A nuclear rotor with a frozen quasiparticle at spin 41/2: bounds from sums of squares

A rigid core with rotational constants a_k = 2, 5, 3 carries a fixed angular momentum j = (0, 0, 13/2). Its energy is Σ a_k (S_k − j_k)², less the constant 126.75. On the 42 states of S = 41/2, with [S_x, S_y] = iS_z,
H = 2 S_x² + 5 S_y² + 3 S_z² − 39 S_z.
Bound the lowest eigenvalue E.

Bounds are rounded outwards (lower ones down, upper ones up). Gaps come from the printed numbers, unless stated otherwise.

A coherent state along the unit vector n has ⟨S_x²⟩ = 410 n_x² + 10.25, so ⟨H⟩ = 820 n_x² + 2050 n_y² + 1230 n_z² − 799.5 n_z + 102.5. At n = (0.22, 0, √0.9516), E ≤ 532.8. At the unrounded minimum the curvatures of ⟨H⟩/S are 1.975 and 120.0, so harmonic fluctuations would lower its 532.74 by (√120.0 − √1.975)²/4, to 509.94 (uncertified). With m the projection on the unrounded best n, the states m = 39/2 and 37/2 lie 61.0 and 121 above m = 41/2, and |⟨41/2|H|37/2⟩| ≈ 42.2. Mixing m ≥ 37/2 gives E ≤ 519.44, m ≥ 33/2 gives E ≤ 514.90, m ≥ 25/2 gives E ≤ 511.54 and m ≥ 9/2 gives E ≤ 509.84.

Berezin–Lieb. H is an integral over coherent-state projectors, which resolve the identity, of a function found by S_x → 21.5 n_x and S_x² → 21.5·22 n_x² − 10.75. So E is at least that function's minimum on the sphere. The function is 946 n_x² + 2365 n_y² + 1419 n_z² − 838.5 n_z − 107.5. Adding −946 (n² − 1) and completing squares, E ≥ −107.5 + 946 − 419.25²/473 ≥ 466.8.

Real squares. Adding −2 times the Casimir S_x² + S_y² + S_z² = 440.75 gives H − 881.5 = 3 S_y² + S_z² − 39 S_z. Completing each square, E ≥ 881.5 − 19.5² ≥ 501.2. Equality would need the sharp values S_y = 0 and S_z = 19.5, against ΔS_x ΔS_y ≥ |⟨S_z⟩|/2 = 9.75.

Complex squares are positive too, and bring in the commutators:
A = 0.03 S_x + 0.3 iS_y, A†A = 0.0009 S_x² + 0.09 S_y² − 0.009 S_z,
B = 1.03 S_z − 19.35, B†B = 1.0609 S_z² − 39.861 S_z + 374.4225.
With −1.97 times the Casimir,
H − 868.2775 = 0.03 S_x² + 3.03 S_y² + 1.03 S_z² − 39 S_z = A†A/0.03 + B†B/1.03 + r S_y² − 19.35²/1.03,
where r = 3.03 − 0.3²/0.03 ≈ 0.030 > 0. So E ≥ 868.2775 − 19.35²/1.03 ≥ 504.76.

Diagonalization gives E ≤ 509.7784, which is about 23.0 below the best coherent state's 532.74. Gaps are shares of that 23.0. The ground state's unrounded moments give ⟨A†A/0.03⟩ ≈ 1.4, ⟨B†B/1.03⟩ ≈ 3.6 and ⟨r S_y²⟩ ≈ 0.056. The best sums of squares of polynomials of degree d in the spin give these bounds, beside the (uncertified) moments of their dual solutions. Each row has its own certificate, which isn't printed, so d = 1 can beat the rounded squares above.
d | operators | E ≥ | gap | ⟨S_x²⟩ | ⟨S_y²⟩ | ⟨S_z²⟩ | ⟨S_z⟩ | time
1 | 4 | 504.8005 | 22% | 89.38 | 0.98 | 350.39 | 18.72 | 20 ms
2 | 9 | 509.7543 | 0.10% | 54.22 | 1.88 | 384.65 | 19.54 | 60 ms
3 | 16 | 509.7783 | 0.00043% | 53.82 | 1.88 | 385.04 | 19.55 | 0.2 s
exact | – | 509.7783 | – | 53.82 | 1.88 | 385.05 | 19.55 | –

For other spins, with the linear terms multiplied by S/20.5, the energy, that scale and each method's gap are below. The row S = 41/2 uses the figures above, and the others unrounded ones.
S | E ≤ | scale | Berezin–Lieb | real squares | d = 1 | d = 2
5 | 40.6 | 4.34 | 311% | 74% | 42% | 0.050%
10 | 134.8 | 10.0 | 232% | 52% | 29% | 0.070%
41/2 | 509.8 | 23.0 | 187% | 37% | 22% | 0.10%
41 | 1937.2 | 49.1 | 163% | 29% | 19% | 0.17%
82 | 7553.9 | 101 | 154% | 26% | 20% | 0.53%